²⁵Ne in the d5/2–s1/2–d3/2 shell model with a Gaussian force

²⁵Ne is modelled as two protons and seven neutrons outside an inert ¹⁶O core, in the finite basis of the orbits 0d5/2, 1s1/2 and 0d3/2 at ε = 0, 0.9 and 5.1 MeV. They interact only through the force v exp(−r₁₂²/(0.8 b)²), for oscillator orbitals of length b, with v = −40, −40, 8 and 8 MeV in triplet-even, singlet-even, triplet-odd and singlet-odd states. Bound the ground-state energy E, the lowest of 6,457 levels.

Bounds are rounded outwards (lower ones down, upper ones up). Gaps come from the printed numbers, and each set of other percentages is rounded to sum to 100%, counting any unlisted rest.

Diagonal elements of the interaction V, in MeV:
d5/2–d5/2, J = 0…5: −2.22, −1.17, −0.57, −0.91, −0.28, −1.87
d5/2–s1/2, J = 2, 3: −0.59, −1.74 (T = 0) and −0.97, 0.17 (T = 1)
d5/2–d3/2, J = 1…4: −2.88, −1.48, −0.77, −1.87 (T = 0) and 0.29, −0.18, 0.12, −1.47 (T = 1)
s1/2–s1/2, J = 0, 1: −2.06, −2.06
s1/2–d3/2, J = 1, 2: −1.74, −0.97 (T = 0) and 0.17, −0.59 (T = 1)
d3/2–d3/2, J = 0…3: −1.38, −1.04, −0.32, −1.54
Between J = 0 pairs in d5/2, s1/2, d3/2, V ≈ [−2.22, −0.76, −2.05; −0.76, −2.06, −0.62; −2.05, −0.62, −1.38].

Average over all determinants of protons (d5/2)², neutrons (d5/2)⁶ (s1/2)¹. Pair counts times means of the unrounded V, isospin 0 then 1, are 7·(−1.448) + 21·(−0.504) for d5/2–d5/2 and 1·(−1.259) + 7·(−0.305) for d5/2–s1/2. With Σε = 0.9, this centroid gives E ≤ −23.21.

H is the sum over 36 pairs of V + (ε₁ + ε₂)/8, whose lowest eigenvalues, with their (J, T), are at least −3.921 (0, 1), −3.880 (1, 0), −2.421 (3, 0) and −2.209 (2, 1). So E ≥ 36·(−3.921) ≥ −141.16. By Sasaki's bound one pair state holds at most (9 − 1)/2 = 4 pairs, so filling the multiplets gives E ≥ 12·(−3.921) + 12·(−3.880) + 12·(−2.421) ≥ −122.67.

Minimizing ⟨H⟩ over two-body density matrices that obey necessary conditions gives a lower bound. Coupled to good angular momentum, the matrix has 63 entries, with ⟨T²⟩ ≥ 35/4. D, Q and G require ⟨O†O⟩ ≥ 0 for O = aa, a†a† and a†a, and T1 and T2 require ⟨O†O + OO†⟩ ≥ 0 for a†a†a† and a†a†a, in blocks labelled by the rank and isospin of O. Where a row's optimum clearly violates a block not yet imposed, one is named. The last row gives up isospin averaging, to fix exactly Z = 2 valence protons.
conditions | blocks, largest size | E ≥ | gap | violated eigenvalue | time
D | 10, 5 | −141.14 | 2172% | G(1, 0): −3.1 | 30 ms
DQ | 20, 5 | −141.14 | 2172% | G(1, 0): −3.1 | 40 ms
DG | 22, 8 | −37.80 | 181% | Q(3, 0): −0.017 | 60 ms
DQG | 32, 8 | −37.78 | 181% | T2(3/2, 1/2): −0.27 | 70 ms
+T1 | 45, 22 | −36.33 | 153% | T2(3/2, 1/2): −0.13 | 0.2 s
+T2 | 60, 66 | −32.69 | 83% | – | 0.8 s
+sharp Z | 64, 130 | −30.03 | 31% | – | 16 s
From above, Hartree–Fock (0.1 s) gives −26.00 and diagonalization (6,457 states, 0.4 s) gives −28.40. So −30.03 ≤ E ≤ −28.40 MeV, with the lower bound from the +sharp Z row, whose own certificate isn't printed. Gaps to that upper bound are shares of 5.19 MeV, the trial state's gain below the centroid.

In the trial state, the DQG certificate's squares make up its gap of 9.38 MeV (G 66%, D 32%, Q 2%). Of its 12 G blocks, these matter most. Listed, from unrounded values, are the lowest eigenvalue at the DQ optimum, the MeV lost if the block is dropped, its squares' value in the trial state, and the main transitions in its leading square.
block | eigenvalue | loss | value | transitions
(1, 0) | −3.10 | 17 | 0.72 | 56% d3/2→d5/2, 14% s1/2→s1/2, 12% d5/2→d5/2
(3, 0) | −3.10 | 4.9 | 0.95 | 44% d3/2→d5/2, 17% s1/2→d5/2, 14% d5/2→s1/2
(1, 1) | −0.74 | 2.2 | 2.67 | 53% d3/2→d5/2, 18% d5/2→d5/2, 12% s1/2→s1/2
(2, 0) | −2.94 | 2.1 | 0.64 | 50% d3/2→d5/2, 31% d3/2→s1/2, 6% d5/2→d3/2
(2, 1) | −0.70 | 0.85 | 1.23 | 37% d3/2→s1/2, 21% s1/2→d5/2, 16% d3/2→d5/2

The orbits' occupations (uncertified), and the number of pairs in the fullest J = 0 isotriplet, with I the total spin:
optimum | d5/2 | s1/2 | d3/2 | pairs | ⟨I²⟩
DQ | 5.32 | 1.60 | 2.09 | 36.00 | −388.8
DQG | 6.05 | 2.02 | 0.93 | 1.96 | 0.1
+T1 | 5.77 | 1.91 | 1.33 | 2.06 | 0.0
+T2 | 6.53 | 1.77 | 0.71 | 1.99 | 1.5
Hartree–Fock | 6.03 | 2.72 | 0.25 | 1.49 | 15.5
diagonalization | 7.28 | 1.30 | 0.42 | 1.99 | 0.8

With ⟨H⟩ ≤ −28.4 added, the last rung proves that the lowest state has, on average, 4.91 to 7.72 nucleons in d5/2, 0.55 to 3.53 in s1/2 and 0.12 to 1.48 in d3/2. So d5/2 holds at least 0.28 fewer than the 8 of simple filling.